Two proposed lower bounds for three attracting masses, 1, 1 and 2

In the 3D continuum (ħ = 1), three particles with masses 1, 1 and 2 have
H = p₁²/2 + p₂²/2 + p₃²/4 − 1/r₁₂ − 2/r₁₃ − 3/r₂₃.
E is the bottom of the spectrum at zero total momentum, with no exchange symmetry imposed.
Test these claims.
(a) The local energy of exp(−r₁₂/2 − 4r₁₃/3 − 2r₂₃) is −55/12 − (2/3)·cos θ₁ − cos θ₂ − (4/3)·cos θ₃, with θᵢ the angle at i. A triangle's cosines sum to at most 3/2, at 60°, so E ≥ −55/12 − (2/3 + 1 + 4/3)/2.
(b) E is concave in the inverse masses and couplings, so they may be replaced by their means, 5/6 and 2. Hall and Post's bound then gives E ≥ −(9/8)·2²/(5/6).

Final and intermediate bounds are rounded outwards (lower ones down, upper ones up) unless marked otherwise, with their coefficients rounded in the safe direction. The gap comes from the printed bounds.

1. A trial state. Any state's mean energy bounds E from above. Put r₁₂ = x + y, r₁₃ = x + z, r₂₃ = y + z, with volume r₁₂r₁₃r₂₃ dx dy dz. For the weight exp(−αx − βy − γz), let Π = αβγ. In units of 1/Π³, the overlap (the integral of 1) is 2(α + β + γ)(αβ + αγ + βγ) − 4Π, and the integral of 1/r₁₂ is 2α²β² + (α + β + γ)Π. By parts, ψ = e^(−F) has ⟨p²⟩ = ⟨∇²F⟩/2. Take ψ = exp(−r₁₂/2 − r₁₃ − 3r₂₃/2).
ψ² has (α, β, γ) = (3, 4, 5), Π = 60 and overlap 2·12·47 − 4·60 = 888. 1/r₁₂ gives 2·12² + 720 = 1008, 1/r₁₃ gives 2·15² + 720 = 1170 and 1/r₂₃ gives 2·20² + 720 = 1520.
Then p₁² gives (1/2)·1008 + 1170 = 1674, p₂² gives (1/2)·1008 + (3/2)·1520 = 2784 and p₃² gives 1170 + (3/2)·1520 = 3450. The kinetic energy is (1/2)·1674 + (1/2)·2784 + (1/4)·3450 = 6183/2 and the net attraction is 1008 + 2·1170 + 3·1520 = 7908.
Multiplying the exponents by λ gives ⟨H⟩ ≤ 3.4815λ² − 8.9054λ. At λ ≈ 1.279, E ≤ −8.9054²/(4·3.4815) ≤ −5.694.

2. A bound that holds. Each of these momenta is conjugate to its pair's separation, and is squared using p₁ + p₂ + p₃ = 0:
k₁₂ = 2p₁/3 − p₂/3, k₁₂² = 2p₁²/3 + p₂²/3 − 2p₃²/9
k₁₃ = 0.8p₁ − p₃/5, k₁₃² = 0.8p₁² − 0.16p₂² + p₃²/5
k₂₃ = 0.7p₂ − 0.3p₃, k₂₃² = −0.21p₁² + 0.7p₂² + 0.3p₃²
The kinetic energy is at least 0.307k₁₂² + 0.551k₁₃² + 0.693k₂₃², term by term:
p₁²: (2/3)·0.307 + 0.8·0.551 − 0.21·0.693 ≤ 1/2
p₂²: (1/3)·0.307 − 0.16·0.551 + 0.7·0.693 ≤ 1/2
p₃²: −(2/9)·0.307 + 0.2·0.551 + 0.3·0.693 ≤ 1/4
As ak² − g/r ≥ −g²/(4a), E ≥ −(1/0.307 + 4/0.551 + 9/0.693)/4 ≥ −5.876.

3. The claims.
(a) comes to −6.083 (rounded up). That's true, as E ≥ −5.876, but the argument fails. With unequal weights the equilateral triangle isn't the worst: the cosine terms reach ((4/3)·1/(2/3) + (4/3)·(2/3) + (2/3)/(4/3))/2 ≈ 1.694, not 1.5.
(b) comes to −5.4, and is false: the trial state lies at least 0.294 below it. Concavity runs the other way: the symmetric system is the mean of the six relabellings of this one, so its energy is at least E.

Result: −5.876 ≤ E ≤ −5.694. The gap is 3.2% of the trial state's total binding, 5.694.